Moment hierarchy for the spin-1/2 XXZ model on the pendant-spin hexaboride net, J = (1, 1, 1), Δ = 0.5

Spins 1/2 with Pauli matrices X, Y, Z sit on the infinite hexaboride net with one extra site hanging from every site. Its 3D cell has twelve sites (A1 to A6, B1 to B6), and A5(1,0,0) is A5 shifted by (1,0,0) cells. Each cell's 21 bonds form three symmetry classes:
class 1, J₁ = 1: A1–A2, A1–A3, A1–A4, A1–A6, A2–A3, A2–A4, A2–A5, A3–A5, A3–A6, A4–A5, A4–A6, A5–A6 (making octahedra)
class 2, J₂ = 1: A1–A5(1,0,0), A2–A6(0,−1,0), A3–A4(0,0,−1) (making dimers)
class 3, J₃ = 1: A1–B1, A2–B2, A3–B6, A4–B5, A5–B4, A6–B3 (to the pendant sites, making dimers)
H = Σ J (XᵢXⱼ + YᵢYⱼ + Δ ZᵢZⱼ) counts each bond once, with Δ = 0.5. Bound the ground-state energy per site, e.

Bounds and proved ranges are rounded outwards (lower ends down, upper ends up). Gaps and percentages come from the printed numbers.

Let t₁, t₂, t₃ be the means of ⟨XX + YY⟩ over each class and z₁, z₂, z₃ those of ⟨ZZ⟩ over each class. Then e = t₁ + 0.25 t₂ + 0.5 t₃ + 0.5 z₁ + 0.125 z₂ + 0.25 z₃. Averaged over spin rotations about z, a bond has ⟨XX⟩ = ⟨YY⟩ = t/2. One bond splits into blocks with ZZ = −1 and 1, with levels −2.5, 1.5, 0.5. Term by term, e ≥ −(7/4) × 2.5 = −4.3750.

Any state bounds e from above. These repeat a unit along the given cell vectors, perhaps with commuting or disjoint gates on top, so that interval arithmetic can evaluate them on the infinite lattice.
optimized unit | repeated by | e ≤
24 unentangled spins | (1,1,0) (1,0,1) (0,1,1) | −1.25 + 10⁻⁶
24 spins with 42 commuting gates exp(−iθSᶻSᶻ), one a bond, in local axes | (1,1,0) (1,0,1) (0,1,1) | −1.5281
two 12-site clusters | (1,1,0) (1,0,1) (0,1,1) | −1.5451
two 12-site clusters joined by six 4-site gates | (1,1,0) (1,0,1) (0,1,1) | −1.5939

The matrix ⟨P†Q⟩ over any list of operators is positive semidefinite in every state. A ground state averaged over symmetries keeps its energy, so entries can be equated under translations and 48 point operations, and many vanish or coincide by spin symmetries and time reversal. Optimizing over the remaining entries, or moments, is a semidefinite program, whose dual certificate is verified in interval arithmetic. Lists are centred on A1 and B1, with 1 included, and reach is the sum of an operator's sites' distances from the centre, in bonds. For example, with A1, A2, A5(1,0,0), B1 as sites 0 to 3, the matrix's real part includes
P \ Q | X₀ | X₁ | X₂ | iZ₀Y₂ | iZ₀Y₃
X₀ | 1 | (1/2)t₁ | (1/2)t₂ | (1/2)t₂ | (1/2)t₃
X₁ | (1/2)t₁ | 1 | ⟨X₁X₂⟩ | 0 | 0
X₂ | (1/2)t₂ | ⟨X₁X₂⟩ | 1 | −z₂ | 0
iZ₀Y₂ | (1/2)t₂ | 0 | −z₂ | 1 | ⟨Y₂Y₃⟩
iZ₀Y₃ | (1/2)t₃ | 0 | 0 | ⟨Y₂Y₃⟩ | 1

rung | operators added (how many at each centre) | moments | e ≥ | relative gap to −1.5939 | seconds
1 | X, Y, Z to reach 1 (21+6); H's own bond strings to reach 1 (18+3) | 14 | −1.9300 | 21% | <0.1
2 | X, Y, Z to reach 2 (63+21); H's own bond strings to reach 4 (93+30) | 252 | −1.9244 | 21% | 0.1
3 | other Pauli strings on bonds to reach 4 (186+60) | 469 | −1.7222 | 8.0% | 0.3
4 | products of spins two steps apart to reach 2 (225+45) | 1301 | −1.7074 | 7.1% | 2
5 | three-spin products to reach 2 (405+0) | 1301 | −1.6837 | 5.6% | 4
6 | X, Y, Z to reach 3 (156+63); other Pauli strings on bonds to reach 6 (486+186); three-spin products to reach 3 (972+135) | 4324 | −1.6578 | 4.0% | 46
Three-spin products live on connected triples.

Starting from rung 5's −1.6837, each group of operators is either dropped or extended by one shell, and the extensions' gains were used to choose rung 6:
operators | e ≥ if dropped | next reach (how many) | moments | e ≥ if extended
X, Y, Z | −1.7048 | 3 (156+63) | 1905 | −1.6741
H's own bond strings | −1.6851 | 5 (195+81) | 2144 | −1.6822
other Pauli strings on bonds | −1.7063 | 5 (390+162) | 2292 | −1.6680
products of spins two steps apart | −1.6923 | 3 (369+45) | 1770 | −1.6815
three-spin products | −1.7074 | 3 (972+135) | 1866 | −1.6747
Dropping three-spin products costs most, 0.0237 or 26% of that rung's gap. Of the extensions that were run, that of other Pauli strings on bonds gains most, 0.0157 or 17% of that rung's gap.

Rung 6 raises the −4.3750 found by hand to −1.6578, with a separate certificate that isn't printed. So −1.6578 ≤ e ≤ −1.5939, which is 0.3439 to 0.4078 below the unentangled state's −1.25. Diagonalizing 12 sites with periods (1,0,0) (0,1,0) (0,0,1) gives an uncertified −1.4759, which the upper bound rules out for the infinite lattice. Minimizing and maximizing a mean under rung 5 and e ≤ −1.5939 bounds it too.
symmetry-averaged mean | rung 6, uncertified | best trial state | proved range
t₁ | −0.448 | −0.404 | −0.574 to −0.249
t₂ | −0.874 | −0.740 | −1.387 to −0.262
t₃ | −1.518 | −1.549 | not run
z₁ | −0.118 | −0.109 | not run
z₂ | −0.213 | −0.182 | not run
z₃ | −0.586 | −0.612 | −0.871 to −0.237
XX on A1–B4(1,0,0) (2 steps) | 0.383 | not run | 0.073 to 0.596
XX on A1–A5 (2 steps) | 0.307 | not run | −0.004 to 0.557
XX on A1–B4 (3 steps) | −0.329 | not run | −0.610 to 0.084
XX on A1–B2(1,0,0) (3 steps) | −0.166 | not run | not run
XX on A1–A5(1,1,0) (4 steps) | 0.083 | not run | not run

At other values of Δ, rung 5 and a state with commuting gates, its repeating unit and angles chosen afresh for each row, give these bounds, beside some of the rung's uncertified means:
Δ | e ≥ | e ≤ | relative gap | z₁ | z₂ | z₃ | XX on A1–B4(1,0,0)
−0.1 | −1.4441 | −1.3453 | 7.3% | −0.06 | −0.17 | −0.45 | 0.49
0.1 | −1.5152 | −1.3976 | 8.4% | −0.08 | −0.18 | −0.50 | 0.46
0.3 | −1.5949 | −1.4590 | 9.3% | −0.10 | −0.19 | −0.54 | 0.43
0.7 | −1.7826 | −1.6036 | 11% | −0.14 | −0.25 | −0.64 | 0.36
0.9 | −1.8951 | −1.6843 | 13% | −0.17 | −0.32 | −0.71 | 0.30
1.3 | −2.1739 | −1.9431 | 12% | −0.24 | −0.49 | −0.82 | 0.19